Moment hierarchy for the spin-1 Heisenberg model on a modulated square lattice, J = (1, 1, 0.4, 0.5)

Spins 1 sit on an infinite square lattice with a periodic pattern of couplings. Its 2D cell has four sites (A, B1, B2, C), and B1(−1,0) is B1 shifted by (−1,0) cells. Each cell's eight bonds form four symmetry classes:
class 1, J₁ = 1: A–B1, A–B2 (making three-site paths)
class 2, J₂ = 1: A–B1(−1,0), A–B2(1,0) (making three-site paths)
class 3, J₃ = 0.4: B1–C, B2–C(0,−1) (making three-site paths)
class 4, J₄ = 0.5: B1–C(1,0), B2–C(−1,−1) (making three-site paths)
H = Σ J Sᵢ·Sⱼ counts each bond once, with ħ = 1. Bound the ground-state energy per site, e.

Bounds and proved ranges are rounded outwards (lower ends down, upper ends up), and a tiny safety margin can shift even round values. Gaps and percentages come from the printed numbers.

Let c₁, c₂, c₃, c₄ be the means of ⟨S·S⟩ over each class. Then e = 0.5 c₁ + 0.5 c₂ + 0.2 c₃ + 0.25 c₄. Squares give a first bound. Their four-spin terms cancel by S×S = iS, and an unbonded pair is given its extreme S·S.
Let S be A's spin, and L₁ the sum over B1, B2 and L₂ the sum over B1(−1,0), B2(1,0). For U = −5S − L₁ − L₂ + iS×(L₁ + L₂) and V = 5 + S·(L₁ + L₂),
  0 ≤ U†·U + V² = 75 + 27S·L₁ + 27S·L₂ + 3L₁² + 6L₁·L₂ + 3L₂².
On average S·L₁ = 2c₁, S·L₂ = 2c₂, L₁² ≤ 6, L₁·L₂ ≤ 4 and L₂² ≤ 6, so 54c₁ + 54c₂ ≥ −135.
Let S be B1's spin, and L₁ the spin of A, L₂ the spin of A(1,0), L₃ the spin of C and L₄ the spin of C(1,0). For U = −4.5 S − 0.9 L₁ − 0.9 L₂ − 0.8 L₃ − L₄ + iS×(0.9 L₁ + 0.9 L₂ + 0.8 L₃ + L₄) and V = 4.5 + S·(0.9 L₁ + 0.9 L₂ + 0.8 L₃ + L₄),
  0 ≤ U†·U + V² = 60.75 + 21.87 S·L₁ + 21.87 S·L₂ + 19.68 S·L₃ + 24S·L₄ + 2.43 L₁² + 4.86 L₁·L₂ + 4.32 L₁·L₃ + 5.4 L₁·L₄ + 2.43 L₂² + 4.32 L₂·L₃ + 5.4 L₂·L₄ + 1.92 L₃² + 4.8 L₃·L₄ + 3L₄².
On average S·L₁ = c₁, S·L₂ = c₂, S·L₃ = c₃, S·L₄ = c₄, L₁² = 2, L₁·L₂ ≤ 1, L₁·L₃ ≤ 1, L₁·L₄ ≤ 1, L₂² = 2, L₂·L₃ ≤ 1, L₂·L₄ ≤ 1, L₃² = 2, L₃·L₄ ≤ 1 and L₄² = 2, so 21.87 c₁ + 21.87 c₂ + 19.68 c₃ + 24c₄ ≥ −109.41.
Multiplying by 0.005143 and 0.01016 and adding gives e ≥ −1.80592 + R, with the remainder R = 0.00008 c₁ + 0.00008 c₂ + 0.00006 c₃ + 0.00616 c₄ (rounded away from zero). Since c₁ ≥ −2, c₂ ≥ −2, c₃ ≥ −2 and c₄ ≥ −2, R ≥ −0.01276. So e ≥ −1.8187.

Any state bounds e from above. These repeat a unit along the given cell vectors, perhaps with commuting or disjoint gates on top, so that interval arithmetic can evaluate them on the infinite lattice.
optimized unit | repeated by | e ≤
four unentangled spins | (1,0) (0,1) | −1.45 + 10⁻⁶
four spins with 8 commuting gates exp(−iθSᶻSᶻ), one a bond, in local axes | (1,0) (0,1) | −1.6506
two 10-site clusters | (3,1) (2,−1) | −1.6208
two 10-site clusters joined by five 3-site and one 2-site gate | (3,1) (2,−1) | −1.6744

The matrix ⟨P†Q⟩ over any list of operators is positive semidefinite in every state. A ground state averaged over symmetries keeps its energy, so entries can be equated under translations and 2 point operations, and many vanish or coincide by spin symmetries and time reversal. Optimizing over the remaining entries, or moments, is a semidefinite program, whose dual certificate is verified in interval arithmetic. Lists are centred on A, B1 and C, with 1 included, and reach is the sum of an operator's sites' distances from the centre, in bonds. For example, with A, B1, B1(−1,0) as sites 0 to 2, the matrix's real part, summed over components, includes
P \ Q | S₀ | S₁ | S₂ | iS₀×S₁ | iS₀×S₂
S₀ | 2 | c₁ | c₂ | −c₁ | −c₂
S₁ | c₁ | 2 | ⟨S₁·S₂⟩ | c₁ | 0
S₂ | c₂ | ⟨S₁·S₂⟩ | 2 | 0 | c₂
iS₀×S₁ | −c₁ | c₁ | 0 | 4 − c₁ − ⟨(S₀·S₁)²⟩ | 2⟨S₁·S₂⟩ − Re⟨(S₀·S₁)(S₀·S₂)⟩
iS₀×S₂ | −c₂ | 0 | c₂ | 2⟨S₁·S₂⟩ − Re⟨(S₀·S₁)(S₀·S₂)⟩ | 4 − c₂ − ⟨(S₀·S₂)²⟩

rung | operators added (how many at each centre) | moments | e ≥ | relative gap to −1.6744 | uncertified c₁, c₂, c₃, c₄ | seconds
1 | Sᵢ to reach 1 (5+5+5) | 16 | −2.9001 | 73% | −2.00, −2.00, −2.00, −2.00 | <0.1
2 | Sᵢ to reach 3 (25+25+25) | 108 | −2.9001 | 73% | −2.00, −2.00, −2.00, −2.00 | <0.1
3 | Sᵢ·Sⱼ on bonds to reach 3 (16+16+16) | 218 | −2.9001 | 73% | −2.00, −2.00, −2.00, −2.00 | <0.1
4 | Sᵢ×Sⱼ on bonds to reach 3 (16+16+16) | 393 | −1.7732 | 5.9% | −1.24, −1.24, −1.15, −1.21 | 0.2
5 | rank-2 SᵢSⱼ on bonds to reach 3 (16+16+16) | 393 | −1.7730 | 5.9% | −1.24, −1.24, −1.15, −1.21 | 0.3
6 | products of spins two steps apart to reach 2 (42+42+42) | 1090 | −1.7408 | 4.0% | −1.21, −1.21, −1.14, −1.20 | 1
7 | three-spin products to reach 2 (24+24+24) | 1310 | −1.7388 | 3.8% | −1.21, −1.21, −1.14, −1.20 | 2
8 | Sᵢ to reach 5 (61+61+61); Sᵢ·Sⱼ on bonds to reach 7 (64+64+64); Sᵢ×Sⱼ on bonds to reach 5 (36+36+36); rank-2 SᵢSⱼ on bonds to reach 5 (36+36+36) | 4466 | −1.7265 | 3.1% | −1.21, −1.21, −1.12, −1.18 | 27
Rank 2 is the symmetric traceless part of the tensor product, and pairs two steps apart get all three products. Three-spin products live on connected triples, as Sᵢ(Sⱼ·Sₖ) and Sᵢ·(Sⱼ×Sₖ). The levels of a two-arm star require 2c₁ ≥ −3, but rungs 1, 2 and 3 have −4.00, −4.00 and −4.00. Rung 4 has −2.48.

Starting from rung 7's −1.7388, each group of operators is either dropped or extended by one shell, and the extensions' gains were used to choose rung 8:
operators | e ≥ if dropped | next reach (how many) | moments | e ≥ if extended
Sᵢ | −1.8261 | 4 (41+41+41) | 1962 | −1.7329
Sᵢ·Sⱼ on bonds | −1.7536 | 5 (36+36+36) | 1698 | −1.7386
Sᵢ×Sⱼ on bonds | −1.7861 | 5 (36+36+36) | 2086 | −1.7329
rank-2 SᵢSⱼ on bonds | −1.7388 | 5 (36+36+36) | 2474 | −1.7388
products of spins two steps apart | −1.7565 | not run | – | –
three-spin products | −1.7408 | 3 (72+72+72) | 2816 | −1.7369
Dropping Sᵢ costs most, 0.0873 or 136% of that rung's gap.

Rung 8 raises the −1.8187 worked out above to −1.7265, with a separate certificate that isn't printed. So −1.7265 ≤ e ≤ −1.6744, which is 0.2244 to 0.2765 below the unentangled state's −1.45. Quantum Monte Carlo on 880 sites at temperature 1/20 gives an uncertified −1.6989 ± 0.0003, 53% of the way from the lower bound to the upper. Minimizing and maximizing a mean under rung 7 and e ≤ −1.6744 bounds it too.
symmetry-averaged mean | rung 8, uncertified | best trial state | proved range
c₁ | −1.208 | −1.194 | −1.404 to −0.909
c₂ | −1.208 | −1.199 | −1.404 to −0.908
c₃ | −1.116 | −1.050 | not run
c₄ | −1.181 | −1.073 | −1.418 to −0.823
S·S on A–C (2 steps) | 0.902 | not run | ≥ 0.614
S·S on A–A(1,0) (2 steps) | 0.881 | not run | ≥ 0.529
S·S on A–B1(1,0) (3 steps) | −0.825 | not run | −1.268 to −0.217
S·S on A–B1(0,−1) (3 steps) | −0.774 | not run | not run
S·S on A–A(0,1) (4 steps) | 0.722 | not run | not run

At other values of the spin S, rung 7 and a state with commuting gates, its repeating unit and angles chosen afresh for each row, give these bounds, beside the rung's uncertified means, all divided by S²:
S | e/S² ≥ | e/S² ≤ | relative gap | c₁ | c₂ | c₃ | c₄ | S·S on A–C
1/2 | −2.0543 | −1.8744 | 9.6% | −1.44 | −1.43 | −1.28 | −1.45 | 0.85
3/2 | −1.6389 | −1.5811 | 3.7% | −1.14 | −1.14 | −1.09 | −1.13 | 0.95
2 | −1.5902 | −1.5473 | 2.8% | −1.10 | −1.10 | −1.07 | −1.10 | 0.96
5/2 | −1.5615 | −1.5274 | 2.2% | −1.08 | −1.08 | −1.06 | −1.08 | 0.97
3 | −1.5425 | −1.5142 | 1.9% | −1.07 | −1.07 | −1.05 | −1.06 | 0.97